Sharing out the kinetic energy in H₅⁴⁺ as a piece of the face-centred cubic lattice

Nuclei 1–5, each of charge 1, are fixed at (0,0,1), (1,0,0), (1,2,0), (2,1,0) and (3,1,1), in units of 0.8/√2. An electron in ℝ³, at distances r₁, …, r₅ from them, has H = −½Δ − 1/r₁ − … − 1/r₅ in atomic units. How well do fragments of fewer than 5 nuclei bound its ground energy E from below?

Bounds are rounded outwards (lower ones down, upper ones up). Gaps, and the percentages of them closed, come from the printed bounds.

The point group is C₁, and no two sites are equivalent. The distances are
site | to 1 | to 2 | to 3 | to 4 | to 5
1 | 0 | 0.8 | 1.39 | 1.39 | 1.79
2 | 0.8 | 0 | 1.13 | 0.8 | 1.39
3 | 1.39 | 1.13 | 0 | 0.8 | 1.39
4 | 1.39 | 0.8 | 0.8 | 0 | 0.8
5 | 1.79 | 1.39 | 1.39 | 0.8 | 0

If H is an average of Hamiltonians with charges on fewer sites, E is at least the average of their ground energies, since H's ground state is a trial state for each of these fragments. Single atoms do best with charge 5 each and the weights 1/5, 1/5, 1/5, 1/5 and 1/5, which gives E ≥ −12.5. For more sites, a search with linear programs picks weights, and charges in steps of 0.5. Beyond pairs it skips some sets of sites, favouring the most spread out. Pairs are certified in spheroidal coordinates, larger fragments by Birman–Schwinger.

With nearest-neighbour pairs:
−½Δ − 3/r₁ − 3/r₂ (sites 0.8 apart) ≥ −9.119, weight 1/3
−½Δ − 3/r₃ − 1.5/r₄ (sites 0.8 apart) ≥ −6.463, weight 1/3
−½Δ − 1.5/r₄ − 3/r₅ (sites 0.8 apart) ≥ −6.463, weight 1/3
The charges add up: (1/3)(3) = 1 on {1}; (1/3)(3) = 1 on {2}; (1/3)(3) = 1 on {3}; (1/3)(1.5) + (1/3)(1.5) = 1 on {4}; (1/3)(3) = 1 on {5}. So E ≥ −(1/3)(9.119) − (1/3)(6.463) − (1/3)(6.463) ≥ −7.349.

With all pairs:
−½Δ − 2.5/r₁ − 2.5/r₄ (sites 1.39 apart) ≥ −5.317, weight 2/5
−½Δ − 2.5/r₂ − 2.5/r₃ (sites 1.13 apart) ≥ −5.856, weight 1/5
−½Δ − 2.5/r₂ − 2.5/r₅ (sites 1.39 apart) ≥ −5.317, weight 1/5
−½Δ − 2.5/r₃ − 2.5/r₅ (sites 1.39 apart) ≥ −5.317, weight 1/5
The charges add up: (2/5)(2.5) = 1 on {1}; (1/5)(2.5) + (1/5)(2.5) = 1 on {2}; (1/5)(2.5) + (1/5)(2.5) = 1 on {3}; (2/5)(2.5) = 1 on {4}; (1/5)(2.5) + (1/5)(2.5) = 1 on {5}. So E ≥ −(2/5)(5.317) − (1/5)(5.856) − (1/5)(5.317) − (1/5)(5.317) ≥ −5.425.

With triples:
−½Δ − 1/r₁ − 1/r₂ − 1.5/r₄ (sites 0.8, 1.39, 0.8 apart) ≥ −3.244, weight 1/9
−½Δ − 2/r₁ − 1/r₃ − 2/r₄ (sites 1.39, 1.39, 0.8 apart) ≥ −4.911, weight 1/3
−½Δ − 2/r₁ − 1.5/r₄ − 1/r₅ (sites 1.39, 1.79, 0.8 apart) ≥ −3.987, weight 1/9
−½Δ − 2/r₂ − 1.5/r₃ − 2/r₅ (sites 1.13, 1.39, 1.39 apart) ≥ −5.220, weight 4/9
The charges add up: (1/9)(1) + (1/3)(2) + (1/9)(2) = 1 on {1}; (1/9)(1) + (4/9)(2) = 1 on {2}; (1/3)(1) + (4/9)(1.5) = 1 on {3}; (1/9)(1.5) + (1/3)(2) + (1/9)(1.5) = 1 on {4}; (1/9)(1) + (4/9)(2) = 1 on {5}. So E ≥ −(1/9)(3.244) − (1/3)(4.911) − (1/9)(3.987) − (4/9)(5.220) ≥ −4.761.

With quadruples:
−½Δ − 1/r₁ − 1.5/r₂ − 1.5/r₃ − 1.5/r₅ (sites 0.8, 1.39, 1.79, 1.13, 1.39, 1.39 apart) ≥ −4.912, weight 1/6
−½Δ − 1.5/r₁ − 1.5/r₂ − 2/r₃ − 2/r₅ ≥ −6.588, weight 1/24
−½Δ − 1.5/r₁ − 1/r₂ − 1.5/r₄ − 1/r₅ (sites 0.8, 1.39, 1.79, 0.8, 1.39, 0.8 apart) ≥ −4.740, weight 1/8
−½Δ − 2/r₁ − 1/r₃ − 1.5/r₄ − 1/r₅ (sites 1.39, 1.39, 1.79, 0.8, 1.39, 0.8 apart) ≥ −5.040, weight 7/24
−½Δ − 1.5/r₂ − 1/r₃ − 1/r₄ − 0.5/r₅ (sites 1.13, 0.8, 1.39, 0.8, 1.39, 0.8 apart) ≥ −3.824, weight 1/4
−½Δ − 1.5/r₂ − 1/r₃ − 1/r₄ − 1/r₅ ≥ −4.313, weight 1/8
The charges add up: (1/6)(1) + (1/24)(1.5) + (1/8)(1.5) + (7/24)(2) = 1 on {1}; (1/6)(1.5) + (1/24)(1.5) + (1/8)(1) + (1/4)(1.5) + (1/8)(1.5) = 1 on {2}; (1/6)(1.5) + (1/24)(2) + (7/24)(1) + (1/4)(1) + (1/8)(1) = 1 on {3}; (1/8)(1.5) + (7/24)(1.5) + (1/4)(1) + (1/8)(1) = 1 on {4}; (1/6)(1.5) + (1/24)(2) + (1/8)(1) + (7/24)(1) + (1/4)(0.5) + (1/8)(1) = 1 on {5}. So E ≥ −(1/6)(4.912) − (1/24)(6.588) − (1/8)(4.740) − (7/24)(5.040) − (1/4)(3.824) − (1/8)(4.313) ≥ −4.651.

All 5 nuclei together, with 8 Sturmian shells each, give −4.5106 ≤ E ≤ −4.5036 in 1.3 s. Gaps are measured from −4.5036.
fragments | site sets tried | lower | gap/(−E) | previous gap closed | added time
atoms | 5 | −12.5 | 178% | – | –
nearest-neighbour pairs | 4 | −7.349 | 63% | 64% | 0.3 s
all pairs | 10 | −5.425 | 20% | 68% | 0.3 s
triples | 7 | −4.761 | 5.7% | 72% | 20 s
quadruples | 4 | −4.651 | 3.3% | 43% | 27 s

By weight, the chosen pairs are 1.34 apart, against 1.17 over all 10 pairs. Searching again without one pair takes −5.425 to −5.804 for {1,4}, −5.632 for {2,3}, −5.625 for {2,5} and −5.625 for {3,5}. The pair bound lets each fragment choose its own state, with these uncertified moments:
state | ⟨−½Δ⟩ | ⟨1/r⟩ at 1 | ⟨1/r⟩ at 2 | ⟨1/r⟩ at 3 | ⟨1/r⟩ at 4 | ⟨1/r⟩ at 5
{1,4}, charges 2.5, 2.5 | 2.82 | 1.63 | – | – | 1.63 | –
{2,3}, charges 2.5, 2.5 | 3.05 | – | 1.78 | 1.78 | – | –
{2,5}, charges 2.5, 2.5 | 2.82 | – | 1.63 | – | – | 1.63
{3,5}, charges 2.5, 2.5 | 2.82 | – | – | 1.63 | – | 1.63
all 5 | 1.6 | 0.973 | 1.39 | 1.20 | 1.56 | 1.01
On average they pay 2.87 of kinetic energy for 8.30 of attraction, where the real state pays 1.6 for 6.1.

The nuclei repel by at least 9.329, so the −7.349 from nearest-neighbour pairs, unlike the atoms' bound, puts this geometry above −0.5, the energy of hydrogen and 4 distant bare nuclei.